The best shape of cluster for the spinless t–V model on the body-centred cubic lattice at n = 1/4

Spinless fermions move on an infinite three-dimensional lattice. The bond vectors, in the lattice basis, are (1,0,0), (0,1,0), (0,0,1), (1,1,1). Each site has eight bonds.

  H = Σ_bonds [−t T_ij + V n_i n_j],

with T_ij = c†_i c_j + h.c. and n_i = c†_i c_i. Here t = 1 and V = 4. There are n = 1/4 fermions per site, and e is the ground-state energy per site.

Which of these clusters of six sites gives the highest lower bound on e? Sites are named by position, so 100 is the site at (1,0,0).
  (a) 000 001 010 012 112 121
  (b) 000 011 101 110 111 222
  (c) 000 001 010 101 111 211
  (d) 000 001 010 112 121 122
  (e) 000 001 010 101 111 112
  (f) 000 001 010 011 100 111
  (g) 000 001 010 101 110 111
  (h) 000 001 010 011 101 111
  (i) 000 001 011 101 111 112

Bounds are rounded outwards (lower ones down, upper ones up). Gaps come from the printed numbers.

Averaging a ground state over the lattice's symmetries keeps its energy and gives equivalent terms equal means. So if a cluster operator h has the same total coefficient, for each type of term, as one cell of H − μ Σ n_i, then e − 0.25μ = ⟨h⟩, which is at least the lowest level λ of h over all sectors of particle number. Each bound has its own best μ, and a cluster's means refer to a mixture of the lowest states of h with the right density. A cell has four bonds, so with the sites numbered as listed, equal weights are:
cluster | bonds | shape | weight of a bond | of a site
(a) | 12 13 25 36 45 | path | 4/5 | 1/6
(b) | 15 25 35 45 56 | star | 4/5 | 1/6
(c) | 12 13 15 24 45 56 | 4-ring, two dangling sites | 2/3 | 1/6
(d) | 12 13 24 35 46 56 | 6-ring | 2/3 | 1/6
(e) | 12 13 15 24 26 45 56 | three 4-rings, one dangling site | 4/7 | 1/6
(f) | 12 13 15 16 24 34 46 | three 4-rings, one dangling site | 4/7 | 1/6
(g) | 12 13 16 24 35 46 56 | two 4-rings | 4/7 | 1/6
(h) | 12 13 16 24 25 34 46 56 | five 4-rings | 1/2 | 1/6
(i) | 12 15 23 24 26 35 45 56 | six 4-rings | 1/2 | 1/6

Upper bounds come from trial states. Uncorrelated sites, filled at random, have energy 1. A Hartree–Fock state in a tripled cell (densities that differ by up to 0.61 on equivalent sites) gives e ≤ −0.2935. Separate rods holding 2/3 of the bonds, in matrix-product states of bond dimension 50, give e ≤ −0.0277. A gap is the distance from a lower bound to −0.2935, relative to the energy 1 + 0.2935 = 1.2935 gained over the uncorrelated sites.

Each bound is at its best μ. N lists the particle numbers in one optimal mixture, with uncertified probabilities.
cluster | equal weights | optimized weights | gap | N | seconds
(a) | −1.8594 | −1.7942 | 116% | 1 (0.50), 2 (0.50) | <0.1
(b) | −1.5960 | −1.4414 | 89% | 1 (0.875), 5 (0.125) | <0.1
(c) | −1.5622 | −1.5001 | 93% | 1 (0.57), 2 (0.36), 3 (0.07) | 0.1
(d) | −1.5614 | −1.5614 | 98% | 1 (0.50), 2 (0.50) | <0.1
(e) | −1.4909 | −1.3828 | 84% | 1 (0.60), 2 (0.30), 3 (0.10) | <0.1
(f) | −1.4547 | −1.3286 | 80% | 1 (0.643), 2 (0.254), 3 (0.064), 4 (0.039) | <0.1
(g) | −1.5135 | −1.4282 | 88% | 1 (0.50), 2 (0.50) | <0.1
(h) | −1.3545 | −1.2421 | 73% | 1 (0.53), 2 (0.44), 3 (0.03) | <0.1
(i) | −1.2313 | −1.2184 | 72% | 1 (0.81), 2 (0.03), 4 (0.16) | <0.1

Cluster (i) is best either way. Reweighting helps (b) most, by 0.1546.

The weights of (a), at μ = −4.66, round to
  h = −1.15 T_12 − 1.93(T_13 + T_25)/2 − 0.92(T_36 + T_45)/2 + 4.35 n_1 n_2 + 7.26(n_1 n_3 + n_2 n_5)/2 + 4.39(n_3 n_6 + n_4 n_5)/2 + 2.59(n_1 + n_2)/2 + 1.66(n_3 + n_5)/2 + 0.41(n_4 + n_6)/2.
With 0, 1, 2, … fermions the lowest levels are about 0.00, −0.628, −0.630, 0.03, 3.35, 10.00, 20.66. The proved minimum gives e ≥ −0.6301 − 4.66 × 0.25 = −1.7951. A separate certificate, not shown, has less rounded coefficients, and its own minimum over all particle numbers gives −1.7942.

The weights of (h), at μ = 2.85, round to
  h = −1.99(T_12 + T_16 + T_24 + T_46)/4 − 2.01(T_13 + T_25 + T_34 + T_56)/4 + 9.83(n_1 n_2 + n_1 n_6 + n_2 n_4 + n_4 n_6)/4 + 6.17(n_1 n_3 + n_2 n_5 + n_3 n_4 + n_5 n_6)/4 − 2.78(n_1 + n_2 + n_4 + n_6)/4 − 0.07(n_3 + n_5)/2.
The levels are about 0.00, −1.953, −1.957, −1.955, 1.16, 6.26, 13.15. The proved minimum gives e ≥ −1.9568 + 2.85 × 0.25 = −1.2443. A separate certificate with less rounded coefficients gives −1.2421.

For (i), at μ = 2.84, h is the sum over rows of the coefficient times the average of the operators.
operators | equal share | mean at equal shares (uncertified) | optimized coefficient, rounded
n_i, total −2.84:
  n_1, n_3, n_4, n_6 | 2/3 | 0.27 | −1.6
  n_2, n_5 | 1/3 | 0.21 | −1.24
The terms that leave no choice add −4(T_12 + T_15 + T_23 + T_24 + T_26 + T_35 + T_45 + T_56)/8 + 16(n_1 n_2 + n_1 n_5 + n_2 n_3 + n_2 n_4 + n_2 n_6 + n_3 n_5 + n_4 n_5 + n_5 n_6)/8.
The levels are about 0.00, −1.928, −1.928, −1.67, −1.927, 5.31, 13.16. The proved minimum gives e ≥ −1.9285 + 2.84 × 0.25 = −1.2185. A separate certificate with less rounded coefficients gives −1.2184. Equal weights let ⟨n_1⟩ exceed ⟨n_2⟩ by 0.06, and the optimum brings both to about 0.25.

The gap 0.9249 of (i) splits among the terms of H by the difference of their uncertified means:
term | coefficient per site | mean in the bound | in the best trial state | part of the gap
T_ij | −4 | 0.3194 | 0.1322 | 0.749
n_i n_j | 16 | 0.0037 | 0.0147 | 0.176

Two shapes can share H, each adding its own λ. Pairing (i) with (h) gives −1.2183, and pairing it with (a), (b), (c), (d), (e), (f) or (g) gains nothing at this precision.

Result: −1.2183 ≤ e ≤ −0.2935, a gap of 71%. The lower bound comes from pairing (i) with (h), by a separate certificate that is not shown.

With V tripled, the optimized bounds become (a) −1.7715, (b) −1.4242, (c) −1.4339, (d) −1.5183, (e) −1.2926, (f) −1.2595, (g) −1.3475, (h) −1.1267 and (i) −1.1754, so now (h) is best.